Which operators carry a lower bound: one C–C π bond and one C–N σ bond of azete with its N–C4 bond stretched to 2.10 Å

Azete (C₃H₃N, SMILES C1=CN=C1, with its heavy atoms numbered from the left), with its N–C4 bond stretched from 1.27 to 2.10 Å. Bond lengths in Å: C1–C4 1.33. We keep 4 electrons in 4 localized RHF/6-31G orbitals, and freeze the other 24. Filled in the mean field: 1 = σ(N–C4), 2 = π(C1–C4). Empty: 3 = π*(C1–C4), 4 = σ*(N–C4).

Let a_p and b_p remove an up and a down electron from orbital p, and E_pq = a_p†a_q + b_p†b_q. Then H = Σ h_pq E_pq + ½ Σ (pq|rs) (E_pq E_rs − δ_qr E_ps) is defined by these rounded integrals, with h_pq = h_qp and (pq|rs) = (qp|rs) = (rs|pq). Any others are set to zero. That can drop small repulsion integrals, apart from their mean field, which we add to h. With that and the rounding, this H is only a model of the active space. Energies are in millihartree.
h11 = −1538, h22 = −1504, h33 = −1226, h44 = −1315, h14 = 125, h23 = 96
(11|11) = 489, (11|22) = 319, (11|33) = 330, (11|44) = 489, (22|22) = 451, (22|33) = 465, (22|44) = 348, (33|33) = 500, (33|44) = 366, (44|44) = 527
(12|12) = 9, (13|13) = 11, (14|14) = 176, (23|23) = 142, (24|24) = 10, (34|34) = 13
(11|14) = 30, (11|23) = −54, (22|14) = −82, (22|23) = 4, (33|14) = −96, (44|14) = 6, (44|23) = −75
(12|13) = −9, (12|24) = −9, (12|34) = 10, (13|24) = 10, (13|34) = −11, (14|23) = 51, (24|34) = −11

E₀ is the lowest energy of this finite-basis H for 4 electrons with total spin 0. ⟨H⟩ is linear in the moments γ_pq = ⟨E_pq⟩ and Γ(pq|rs) = ⟨E_pq E_rs⟩ − δ_qr γ_ps, the spin-free one- and two-electron reduced density matrices (RDMs). As H is real, we can take the state to be real, with γ_pq = γ_qp and Γ(pq|rs) = Γ(rs|pq) = Γ(qp|sr). Minimizing ⟨H⟩ over all values of the moments that meet a chosen set of necessary conditions is a semidefinite program, and gives a lower bound (the variational 2-RDM method, or bootstrap).

Our operators are the excitations E_pq, the triplet excitations M_pq = √6 b_p†a_q, the singlet pairs S_pq = b_q a_p + b_p a_q, the triplet pairs T_pq = √6 a_q a_p, the hole pairs S† and T†, and c_p = √2 a_p and c†. The square roots only clear fractions. Averaging a state over all directions of its spin leaves γ and Γ unchanged, so we always do so, for trial states too. Then γ and Γ determine the averages of our operators' products. Normal ordering gives
⟨E_pq†E_rs⟩ = δ_pr γ_qs + Γ(qp|rs)
⟨M_pq†M_rs⟩ = 3δ_pr γ_qs − Γ(qp|rs) − 2Γ(qs|rp)
⟨S_pq†S_rs⟩ = Γ(pr|qs) + Γ(ps|qr)
⟨T_pq†T_rs⟩ = Γ(pr|qs) − Γ(ps|qr)
For holes, add 2δ_pq w_rs + 2δ_rs w_pq − δ_ps w_rq − δ_rq w_ps to each Γ(pq|rs), where w = δ − γ.

The N-representability conditions that we impose are:
- Sum rules, two for the number of electrons and one for the total spin: R = Σ γ_pp − 4, R_pq = Σ_r Γ(pq|rr) − 3γ_pq and V_pq = Σ_r Γ(pr|rq) are zero.
- Box bounds: 0 ≤ γ_pp ≤ 2, 0 ≤ Γ(pp|qq) ≤ 4, and any other γ is within ±1 and Γ within ±2.
- ⟨A†A⟩ ≥ 0 for each single operator A above.
- The square O†O has ⟨O†O⟩ ≥ 0 for every real combination O of the operators in a chosen basis, so that their moment matrix ⟨A†B⟩ is positive semidefinite. It has a block for each type of operator, and the constant 1 counts as type E. Complete blocks give the P (S, T), Q (S†, T†) and G (E, M) conditions.

This H is small enough to diagonalize, so we do that first. To make a trial state, we take the main kets of the exact lowest state, and optimize and round their amplitudes. This trial state, which we don't normalize, gives an upper bound. In its kets, pq creates the singlet pair a_p†b_q† + a_q†b_p†, and pp creates a_p†b_p†.
ψ = 100|11 22⟩ − 27|22 44⟩ − 20|11 33⟩ + 6|33 44⟩ + 4|12 34⟩ − |14 23⟩
Its energy is U ≈ −3967.810, and its correlation energy, counted from its first ket, is 82. The orbitals hold 1.86, 1.92, 0.08 and 0.14 electrons. By the gap we mean U minus the lower bound, and by a gain or loss a rise or fall of the lower bound. We also use E₀ to judge our progress and decide when to stop.

We start with all 73 operators in the basis. The bound is then −3970.97, and the gap is 3.16. Adding the T1 and T2 conditions as well, ⟨O†O + OO†⟩ ≥ 0 for every cubic O, would leave 0.630. The question is which of our operators the bound needs, if we let the gap grow to a limit of about 13. Choices are made before rounding, and ties or very near ties are broken arbitrarily. Gains, losses and computed bounds follow from the rounded gaps, so a very small gain or loss shows as zero. Moments, matrix entries, weights and other diagnostics are each rounded from unrounded values, so they can disagree in the last digits, or show as zero when small. Numbers are computed in floating point unless they are called proved. Proved bounds are rounded outwards, and the windows between them come from the printed numbers, as do percentages. By the minimizer we mean the optimal moments, taken near their analytic centre if they aren't unique.

Leaving aside the smallest blocks:
block | operators | gap without it | gap with no other block
E | 17 | 94.5 | 44.3
M | 16 | 6.59 | 358
S | 10 | 4.61 | 531
S† | 10 | 4.16 | 525
T | 6 | 3.16 | 2916
T† | 6 | 3.16 | 2916

The dual solution is a certificate: it writes ⟨H⟩ as the bound plus nonnegative terms, such as weighted squares. A term's slack is its value in ψ, so the slacks add up to the gap and show where the bound, or ψ, falls short. In a tight certificate, an operator's square can therefore have a large weight only if the operator nearly annihilates ψ. A certificate's split into squares isn't unique, so squares that we quote in different places can come from different splits.

These are some of the certificate's main squares:
weight | operator | slack
194 | E23 − 0.41 E44 − 0.34 E11 + 0.69 + … | 0.55
180 | E14 + 0.7 E11 + 0.68 E44 − 1.49 + … | 0.52
63 | E11 + E44 − 2 | 0
37 | M23 − 0.21 M32 + 0.05 M44 − 0.04 M41 + … | 0.09
35 | M14 − 0.27 M41 − 0.09 M11 + 0.05 M44 + … | 0.11
15 | S14 + 0.85 S23 − 0.35 S44 − 0.33 S33 + … | 0.17
7.3 | E43 − 0.98 E21 − 0.77 E34 + 0.76 E12 + … | 0.79
5.4 | S11† + 0.86 S22† − 0.69 S14† − 0.68 S23† + … | 0.05
4.6 | S33 + 0.89 S44 + 0.27 S11 + 0.21 S22 + … | 0.01
The sum E11 + E44 counts the electrons in σ(N–C4) and σ*(N–C4) together, and that number fluctuates much less than its parts: its variance is 0 in ψ, against 0.26 for E44 alone.
The sum E11 + E44 counts the electrons in σ(N–C4) and σ*(N–C4) together, and that number fluctuates much less than its parts: its variance is 0 in ψ, against 0.26 for E11 alone.
To see why M23 and M32 go together, note that M23|11 33⟩ = −M32|11 22⟩. These kets have amplitudes −20 and 100 in ψ, so they cancel in M23 − 0.2 M32. Its square averages to 0.0091 in ψ, against 0.24 for M23 alone.

Losses from leaving out sum rules instead: the R_pp → 0.00; the other R_pq → 0.00; the spin rules → 0.00; all but R → 0.17.

We first remove the whole of blocks T, c and c†, which leaves a gap of 3.16. We then try removing each operator in turn, and drop E13, E24, E31, E33, E42, M11, M12, M13, M21, M22, M24, M31, M34, M42, M43, S13, S24, S13†, S24†, T12†, T13†, T24† and T34†, which add little. That leaves a gap of 3.19. From here we remove one operator at a time. Removing an operator is like adding an infinite ε to its diagonal entry in the moment matrix. As ε grows, the bound falls at the rate Z, the operator's diagonal entry in the certificate's Gram matrix. But Z shrinks as other operators take over, at first over the range r = −Z/(dZ/dε). So Zr is a rough guide to the loss. It is usually too low, and far too low if the others can't take over fully. One extra solve gives Z and r for every operator, from the interior-point solver's Hessian on the central path at a barrier weight of gap/200. The first time, we try every removal by solving again. After that we try the four with the least Zr, five at random, and those that lost least when last tried. We take the one that loses least, and the tables show it with a random sample of the others that we tried.

With 36 operators left, the gap is 3.19. We try 36 removals, and show 7.
operator | Z | r | Zr | loss
E14 | 178 | 0.058 | 10 | 76.1
E21 | 6.9 | 0.020 | 0.14 | 0.59
E44 | 174 | 0.054 | 9.4 | 2.84
M32 | 1.8 | 1.1 | 2.0 | 1.62
S23 | 8.9 | 0.0060 | 0.053 | 1.23
S33 | 7.7 | 0.012 | 0.092 | 2.62
S12† | 9.3 | 0.011 | 0.10 | 0.08
We remove S12†, which puts a singlet pair into σ(N–C4) and π(C1–C4).
The new minimizer has Γ(12|21) = −1.780 (−1.771 in ψ; coefficient 9 in ⟨H⟩, counting every term with this moment) and Γ(14|23) = −0.132 (−0.113 in ψ; coefficient 102 in ⟨H⟩). For A = S12† and B = S34†,
⟨A†A⟩ = 2 − γ11 − γ22 + Γ(11|22) + Γ(12|21) = 0.015
⟨A†B⟩ = Γ(13|24) + Γ(14|23) = −0.206, ⟨B†B⟩ = 2 − γ33 − γ44 + Γ(33|44) + Γ(34|43) = 1.79
So O = A + 0.1B has ⟨O†O⟩ = −0.0083, against 0.0048 in ψ.

Next we remove S34†, which leaves a gap of 3.27.

With 34 operators left, the gap is 3.27. We try 12 removals, and show 6.
operator | Z | r | Zr | loss
E11 | 165 | 0.039 | 6.4 | 2.61
E21 | 7.4 | 0.019 | 0.14 | 0.51
E43 | 7.1 | 0.020 | 0.14 | 0.51
S14 | 11 | 0.0045 | 0.050 | 1.22
S33 | 12 | 0.010 | 0.12 | 2.82
S14† | 11 | 0.0042 | 0.046 | 0.77
We remove E21, which moves an electron from σ(N–C4) to π(C1–C4).
The new minimizer has Γ(34|34) = 0.04 (0.00 in ψ; coefficient 13 in ⟨H⟩) and Γ(12|12) = 0.04 (0.00 in ψ; coefficient 9 in ⟨H⟩). For A = E21, B = E43, C = E12 and D = E34,
⟨A†A⟩ = γ11 + Γ(12|21) = 0.076
⟨A†B⟩ = Γ(12|43) = −0.002, ⟨B†B⟩ = γ33 + Γ(34|43) = 0.076
⟨A†C⟩ = Γ(12|12) = 0.041, ⟨B†C⟩ = Γ(12|34) = −0.090, ⟨C†C⟩ = γ22 + Γ(12|21) = 0.13
⟨A†D⟩ = Γ(12|34) = −0.090, ⟨B†D⟩ = Γ(34|34) = 0.041, ⟨C†D⟩ = Γ(12|43) = −0.002, ⟨D†D⟩ = γ44 + Γ(34|43) = 0.13
So O = A − B − 0.8C + 0.8D has ⟨O†O⟩ = −0.094, against 0.11 in ψ.

With 33 operators left, the gap is 3.78. We try 11 removals, and show 7.
operator | Z | r | Zr | loss
E32 | 10 | 1.1 | 11 | 27.0
E43 | 17 | 0.088 | 1.5 | 1.80
M32 | 1.4 | 0.42 | 0.59 | 1.26
S14† | 9.2 | 0.0046 | 0.042 | 0.60
S33† | 0.31 | 0.17 | 0.053 | 0.23
T14† | 12 | 0.0024 | 0.029 | 0.25
T23† | 7.6 | 0.0036 | 0.027 | 0.25
We remove S33†, which puts a singlet pair into π*(C1–C4). That makes S44† matter more: its loss rises from 0.36 to 0.69.
The new minimizer has Γ(13|13) = −0.09 (0.00 in ψ; coefficient 11 in ⟨H⟩) and Γ(24|24) = −0.08 (0.00 in ψ; coefficient 10 in ⟨H⟩). For A = S11†, B = S22†, C = S33† and D = S44†,
⟨A†A⟩ = 4 − 4γ11 + 2Γ(11|11) = 0.282
⟨A†B⟩ = 2Γ(12|12) = 0.014, ⟨B†B⟩ = 4 − 4γ22 + 2Γ(22|22) = 0.178
⟨A†C⟩ = 2Γ(13|13) = −0.18, ⟨B†C⟩ = 2Γ(23|23) = −0.81, ⟨C†C⟩ = 4 − 4γ33 + 2Γ(33|33) = 3.81
⟨A†D⟩ = 2Γ(14|14) = −1.01, ⟨B†D⟩ = 2Γ(24|24) = −0.16, ⟨C†D⟩ = 2Γ(34|34) = 0.08, ⟨D†D⟩ = 4 − 4γ44 + 2Γ(44|44) = 3.71
So O = A + B + 0.3C + 0.3D has ⟨O†O⟩ = −0.12, against 0.040 in ψ.

With 32 operators left, the gap is 4.01. We try 10 removals, and show 6.
operator | Z | r | Zr | loss
E14 | 171 | 0.063 | 11 | 76.2
M14 | 30 | 0.031 | 0.93 | 0.52
S23 | 4.5 | 0.0086 | 0.039 | 1.30
S34 | 35 | 0.074 | 2.6 | 1.05
T14† | 10 | 0.0033 | 0.033 | 0.35
T23† | 8.1 | 0.0038 | 0.031 | 0.35
We remove T14†, which puts a triplet pair into σ(N–C4) and σ*(N–C4).
The new minimizer has Γ(12|43) = −0.07 (0.00 in ψ; coefficient 20 in ⟨H⟩) and Γ(13|42) = 0.07 (0.00 in ψ; coefficient 20 in ⟨H⟩). For A = T14† and B = T23†,
⟨A†A⟩ = 6 − 3γ11 − 3γ44 + Γ(11|44) − Γ(14|41) = 0
⟨A†B⟩ = Γ(12|43) − Γ(13|42) = −0.14, ⟨B†B⟩ = 6 − 3γ22 − 3γ33 + Γ(22|33) − Γ(23|32) = 0
So O = A + B has ⟨O†O⟩ = −0.28, against 0.017 in ψ.

Next we remove these, with the gap after each: E34 → 4.36; T23† → 4.36.

With 29 operators left, the gap is 4.36. We try 10 removals, and show 5.
operator | Z | r | Zr | loss
M33 | 20 | 0.018 | 0.36 | 9.05
S23 | 4.1 | 0.0088 | 0.036 | 1.35
S11† | 8.5 | 0.0079 | 0.067 | 7.59
S14† | 17 | 0.011 | 0.19 | 0.38
S22† | 0.71 | 0.38 | 0.27 | 8.24
We remove S14†, which puts a singlet pair into σ(N–C4) and σ*(N–C4). That makes M41 matter more: its loss rises from 1.47 to 2.25.
The new minimizer has Γ(12|42) = 0.077 (0.00 in ψ; coefficient −18 in ⟨H⟩), γ11 = 1.86, γ22 = 1.908, γ44 = 0.14, Γ(11|44) = 0.00, Γ(14|41) = 0.00 and Γ(22|22) = 1.90. For O = S14† − 0.6 S22†,
⟨O†O⟩ = [2 − γ11 − γ44 + Γ(11|44) + Γ(14|41)] + 0.36[4 − 4γ22 + 2Γ(22|22)] − 2.4Γ(12|42) = 0.000 + 0.060 − 0.185 = −0.125, against 0.062 in ψ.

With 28 operators left, the gap is 4.74. We try 13 removals, and show 8.
operator | Z | r | Zr | loss
M14 | 40 | 0.092 | 3.7 | 1.06
M32 | 1.3 | 1.5 | 2.0 | 2.10
S11 | 1.0 | 0.56 | 0.56 | 22.79
S22 | 1.8 | 0.72 | 1.3 | 40.9
S34 | 31 | 0.070 | 2.2 | 1.06
S11† | 7.9 | 0.026 | 0.21 | 7.50
S22† | 0.35 | 0.34 | 0.12 | 7.87
S44† | 0.62 | 0.30 | 0.19 | 0.61
We remove S44†, which puts a singlet pair into σ*(N–C4).
The new minimizer has Γ(12|12) = −0.099 (0.00 in ψ; coefficient 9 in ⟨H⟩), γ11 = 1.856, γ22 = 1.908, γ44 = 0.14, Γ(11|11) = 1.850, Γ(14|14) = −0.50, Γ(22|22) = 1.90, Γ(24|24) = −0.04 and Γ(44|44) = 0.14. For O = S11† + 0.7 S22† + 0.3 S44†,
⟨O†O⟩ = [4 − 4γ11 + 2Γ(11|11)] + 0.49[4 − 4γ22 + 2Γ(22|22)] + 0.09[4 − 4γ44 + 2Γ(44|44)] + 2.8Γ(12|12) + 1.2Γ(14|14) + 0.84Γ(24|24) = 0.28 + 0.08 + 0.33 − 0.28 − 0.60 − 0.03 = −0.22, against 0.079 in ψ.

With 27 operators left, the gap is 5.35. We try 9 removals, and show 8.
operator | Z | r | Zr | loss
E14 | 152 | 0.14 | 21 | 134.7
E22 | 0.82 | 0.88 | 0.72 | 51.7
M33 | 18 | 0.030 | 0.54 | 8.87
S11 | 1.3 | 1.0 | 1.3 | 24.6
S12 | 0.46 | 1.1 | 0.51 | 1.04
S14 | 47 | 0.072 | 3.4 | 159.4
S23 | 4.9 | 0.019 | 0.093 | 124.0
S23† | 8.7 | 0.029 | 0.25 | 0.57
We remove S23†, which puts a singlet pair into π(C1–C4) and π*(C1–C4).
The new minimizer has Γ(12|13) = 0.093 (0.00 in ψ; coefficient −18 in ⟨H⟩), γ11 = 1.86, γ22 = 1.91, γ33 = 0.09, Γ(11|11) = 1.85, Γ(22|33) = 0.01 and Γ(23|32) = 0.01. For O = S23† − 0.5 S11†,
⟨O†O⟩ = [2 − γ22 − γ33 + Γ(22|33) + Γ(23|32)] + 0.25[4 − 4γ11 + 2Γ(11|11)] − 2Γ(12|13) = 0.020 + 0.065 − 0.186 = −0.101, against 0.074 in ψ.

With 26 operators left, the gap is 5.92. We try 11 removals, and show 6.
operator | Z | r | Zr | loss
E22 | 0.86 | 0.65 | 0.56 | 51.8
E43 | 12 | 0.072 | 0.86 | 0.84
M14 | 41 | 0.34 | 14 | 2.83
M41 | 3.2 | 2.7 | 8.6 | 4.21
S12 | 0.43 | 1.0 | 0.43 | 0.81
S34 | 25 | 0.058 | 1.5 | 0.81
We remove S12, which takes a singlet pair from σ(N–C4) and π(C1–C4).
The new minimizer has Γ(33|44) = 0.003 (0.020 in ψ), Γ(14|23) = −0.16 (−0.11 in ψ; coefficient 102 in ⟨H⟩), Γ(13|24) = −0.10 (−0.06 in ψ; coefficient 20 in ⟨H⟩), Γ(11|22) = 3.52, Γ(12|21) = −1.76 and Γ(34|43) = −0.003. For O = S34 + 0.1 S12,
⟨O†O⟩ = [Γ(33|44) + Γ(34|43)] + 0.01[Γ(11|22) + Γ(12|21)] + 0.2[Γ(13|24) + Γ(14|23)] = 0.000 + 0.018 − 0.052 = −0.034, against 0.0048 in ψ.

Next we remove S34, which leaves a gap of 6.73.

With 24 operators left, the gap is 6.73. We try 13 removals, and show 6.
operator | Z | r | Zr | loss
1 | 705 | 0.016 | 11 | 206.9
E12 | 11 | 0.11 | 1.2 | 0.82
M32 | 2.0 | 3.2 | 6.4 | 8.04
M33 | 10 | 0.035 | 0.35 | 8.59
M44 | 11 | 0.020 | 0.22 | 8.43
S14 | 43 | 0.072 | 3.1 | 159.6
We remove E12, which moves an electron from π(C1–C4) to σ(N–C4).
The new minimizer has Γ(12|34) = −0.168 (−0.08 in ψ; coefficient 20 in ⟨H⟩), γ22 = 1.90, γ33 = 0.10, Γ(12|21) = −1.75 and Γ(34|43) = 0.00. For O = E43 + 0.9 E12,
⟨O†O⟩ = [γ33 + Γ(34|43)] + 0.81[γ22 + Γ(12|21)] + 1.8Γ(12|34) = 0.100 + 0.122 − 0.302 = −0.080, against 0.067 in ψ.

Next we remove E43, which leaves a gap of 7.55.

Every removal that we try now would take the gap past our limit, so we stop. A check of all the removals shows that the cheapest, of S11†, would raise it to 14.19. We end with these 22 operators, for which the bound is −3975.36 and the gap is 7.55:
Block E: 1, E11, E14, E22, E23, E32, E41, E44
Block M: M14, M23, M32, M33, M41, M44
Block S: all but S12, S13, S24 and S34
Block S†: S11†, S22†

Losses don't add. Two operators that can stand in for each other lose more together than the sum, and two that need each other lose less. We try a random 40 of the 126 pairs that share an orbital or a block. These are the three that lose most relative to the sum, the two that lose least, and three more at random:
A | B | without A | without B | without both
E11 | S11 | 179.6 | 59.9 | 521
E11 | S14 | 179.6 | 159.9 | 601
E22 | E44 | 51.7 | 36.9 | 155.0
E23 | E41 | 144.1 | 44.8 | 294
E23 | S22 | 144.1 | 57.7 | 210.6
M14 | M23 | 47.0 | 49.7 | 82.1
M14 | M32 | 47.0 | 12.58 | 50.6
S23 | S22† | 159.9 | 6.64 | 166.6

For comparison, a greedy search upwards from an empty basis picks these, with the gap after each: S12, S13, S24 and S34 → 1498; E14, E23 and E41 → 1057; E32 → 896; E11 → 770; S14, S22 and S33 → 578; S23 → 457; S44 → 362; S11 → 215.1; the constant → 110.5; E22 → 38.8; E33 → 17.22; M12 and M21 → 12.04; M13 → 10.42; M24 → 9.58.

For a proof in whole numbers, we take the conditions that we chose, and leave out operators or split blocks wherever that loses little. We then search for whole numbers near their sum-of-squares certificate for 20⟨H⟩, by lattice reduction and simulated annealing, having found nothing good enough for 2⟨H⟩, 4⟨H⟩ or 10⟨H⟩. Each Gram matrix Z below is given by its lower triangle. It is positive semidefinite, since in Gaussian elimination every pivot is positive, and so Σ Z_AB ⟨A†B⟩ ≥ 0.

1: 12441
E23: 2526 3607
E14: −4986 738 3066
E11: −6002 −1328 2349 2901
E44: −5932 −1644 2127 2878 2894
E41: −1168 495 905 539 452 290
E32: 74 802 425 −63 −147 182 202
E22: −293 91 198 135 118 62 36 15
Pivots: 12441, 3094, 78, 1.2, 2.6, 0.38, 0.16, 0.02

M14: 954
M23: −130 852
M44: −182 0 219
M33: 0 −263 −5 161
M41: −239 −38 51 20 66
M32: −62 −162 20 54 30 39
Pivots: 954, 834, 184, 77, 0.04, 0.09

S14: 927
S23: 200 814
S33: −110 −379 283
S44: −386 −110 65 248
S11: −104 −90 55 69 25
S22: −90 −89 66 50 21 21
Pivots: 927, 771, 106, 86, 0.21, 0.03

S22†: 33
S11†: 24 18
Pivots: 33, 0.55

Single squares, with |O|² = O†O: 1055|T14†|²
Sum rules: −15137 R + 1257 R11 − 3800 R14 + 4853 R22 + 622 R23 + 5343 R33 + 1871 R44 + 646 V11 − 360 V14 − 466 V22 − 360 V23 − 426 V33 + 666 V44
Subtract the averages of all these from 20⟨H⟩. For example, these coefficients of 20⟨H⟩ split as follows:
Γ(12|21): 180 = 180 (sum rules)
Γ(12|34): 400 = 400 (M)
Γ(14|14): 3520 = 1810 (E) + 1434 (M) + 276 (S)
Γ(14|23): 2040 = 1840 (E) + 200 (M)
Γ(14|32): 2040 = 1840 (E) + 200 (M)
Γ(23|23): 2840 = 1604 (E) + 972 (M) + 264 (S)
The remainder is −79523 + 954Γ(11|44) + 72Γ(22|33) + 96Γ(33|44), which by the box bounds is at least −79523.
So E₀ ≥ −79523/20. The computed bound was −3975.36, so this shorter proof gives up 0.79.

With the trial state, we have proved −3976.15 ≤ E₀ ≤ −3967.81, a window of 8.34, or 10% of ψ's correlation energy. Our earlier diagonalization gave E₀ ≈ −3968.27, so the lower bound is off by 7.88 and the upper by 0.46.